Local energies of the transverse-field Ising chain with second-neighbour bonds

Each site n ∈ ℤ has a spin ½, with Pauli matrices Xₙ, Yₙ, Zₙ, and

H = Σₙ [−ZₙZₙ₊₁ − 0.75 ZₙZₙ₊₂ − 2 Xₙ].

Bound the ground-state energy per site, e, by Barta's inequality with Jastrow functions.

Bounds are rounded outwards (lower ones down, upper ones and ⟨H⟩ up). Gaps come from the printed bounds.

No off-diagonal element in the z basis is positive. The ground state is then nonnegative, so for any ψ > 0, e is an average of the local energy Hψ/ψ per site over configurations, and at least its minimum.

For ψ = 1 the local energy is −3.75 on the repeated pattern ↑, −1.75 on ↑↓, −17/12 on ↑↑↓ and −2 on ↑↑↑↓, and a search of all patterns finds nothing lower than −3.75.

For ψ = Πₙ u^((1/2) ZₙZₙ₊₁), lowering Zₙ multiplies ψ by u^(−Zₙ₋₁ − Zₙ₊₁) (with the values before the move).

pattern | local energy | at u = 5/4
↑ | −1.75 − 2u⁻² | −3.0300
↑↓ | 0.25 − 2u² | −2.8750
↑↑↓ | −0.75 − (2/3)u² | −1.7917
↑↑↑↓ | −1 − 0.5(u⁻² + u²) | −2.1013

Each piece of the local energy depends on at most three consecutive spins, so a configuration is a path through overlapping words, and the lowest is a cycle. The table shows a few, including the lowest from a search of them all, the pattern ↑, so e ≥ −3.03. In units of 1/200, the pieces that depend on a word's last spin and on none later add up to −606 on ↑↑↑, −50 on ↑↑↓, −575 on ↑↓↑, −450 on ↑↓↓, −450 on ↓↑↑, −575 on ↓↑↓, −50 on ↓↓↑, −606 on ↓↓↓. Each is at least −606.

For ψ = Πₙ u^((1/2) (ZₙZₙ₊₁ + ZₙZₙ₊₂)), lowering Zₙ multiplies ψ by u^(−Zₙ₋₂ − Zₙ₋₁ − Zₙ₊₁ − Zₙ₊₂).

pattern | local energy | at u = 14/11
↑ | −1.75 − 2u⁻⁴ | −2.51223
↑↓ | −1.75 | −1.7500
↑↑↓ | −0.75 − (2/3)u⁴ | −2.4992
↑↑↑↓ | −0.5 − u⁻² − 0.5u⁴ | −2.4293
↑↑↓↓ | 0.75 − 2u² | −2.4897

With words of five spins, the search finds no cycle below the pattern ↑, so e ≥ −2.5123.

For ψ = Πₙ u^((1/2) ZₙZₙ₊₁) v^((1/2) ZₙZₙ₊₂) w^((1/2) ZₙZₙ₊₃), lowering Zₙ multiplies ψ by u^(−Zₙ₋₁ − Zₙ₊₁) v^(−Zₙ₋₂ − Zₙ₊₂) w^(−Zₙ₋₃ − Zₙ₊₃).

pattern | local energy | at u = 24/19, v = 6/5, w = 21/19
↑ | −1.75 − 2u⁻²v⁻²w⁻² | −2.4626
↑↓ | 0.25 − 2u²v⁻²w² | −2.4572
↑↑↓ | 7/12 − (4/3)w⁻² − (2/3)u²v²w⁻² | −1.7620
↑↑↑↓ | −0.5(u⁻²v²w⁻² + u²v²w²) − v⁻² | −2.46723
↑↑↑↓↓↓ | −1/12 − (2/3)u⁻²v²w² − (4/3)w² | −2.4471

With words of seven spins, the search finds no cycle below the pattern ↑↑↑↓, so e ≥ −2.4673.

A matrix-product state of bond dimension 32 gives e ≤ −2.346. Each row below optimizes one factor for every product of z components of its type and of even degree. The factors printed above were simplified, so a row of the same type can do better. A gap is the distance to −2.346 as a fraction of |e| ≈ 2.346.

products | factors | e ≥ | gap | some lowest patterns | ⟨H⟩ in ψ | time
pairs, distance ≤ 1 | 1 | −2.987 | 27% | ↑, ↑↓ | −2.166 | 0.02 s
pairs, distance ≤ 2 | 2 | −2.509 | 6.9% | ↑, ↑↑↓ | −2.295 | 0.01 s
pairs, distance ≤ 3 | 3 | −2.465 | 5.1% | ↑, ↑↓, ↑↓↓↓ | −2.304 | 0.02 s
pairs, distance ≤ 4 | 4 | −2.445 | 4.2% | ↑, ↑↑↑↑↓, ↑↑↑↓↓↓ | −2.309 | 0.03 s
pairs, distance ≤ 5 | 5 | −2.435 | 3.8% | ↑, ↓, ↑↑↑↑↑↓ | −2.309 | 0.04 s
pairs, distance ≤ 6 | 6 | −2.429 | 3.5% | ↑, ↓, ↑↑↑↑↑↑↓ | not computed | 0.2 s
degree ≤ 4, distance ≤ 5 | 15 | −2.387 | 1.7% | ↑, ↓, ↑↓ | −2.328 | 0.2 s
degree ≤ 4, distance ≤ 6 | 26 | −2.378 | 1.4% | ↑, ↓, ↑↓ | not computed | 1 s

So local energies and that state give −2.378 ≤ e ≤ −2.346. The lower bound comes from the optimized factors of the row “degree ≤ 4, distance ≤ 6”, by a separate certificate that is not printed. For comparison, locally translation-invariant density matrices on six spins give e ≥ −2.385 (0.2 s), a gap of 0.039, which is 1.2 times wider than the 0.032 of local energies.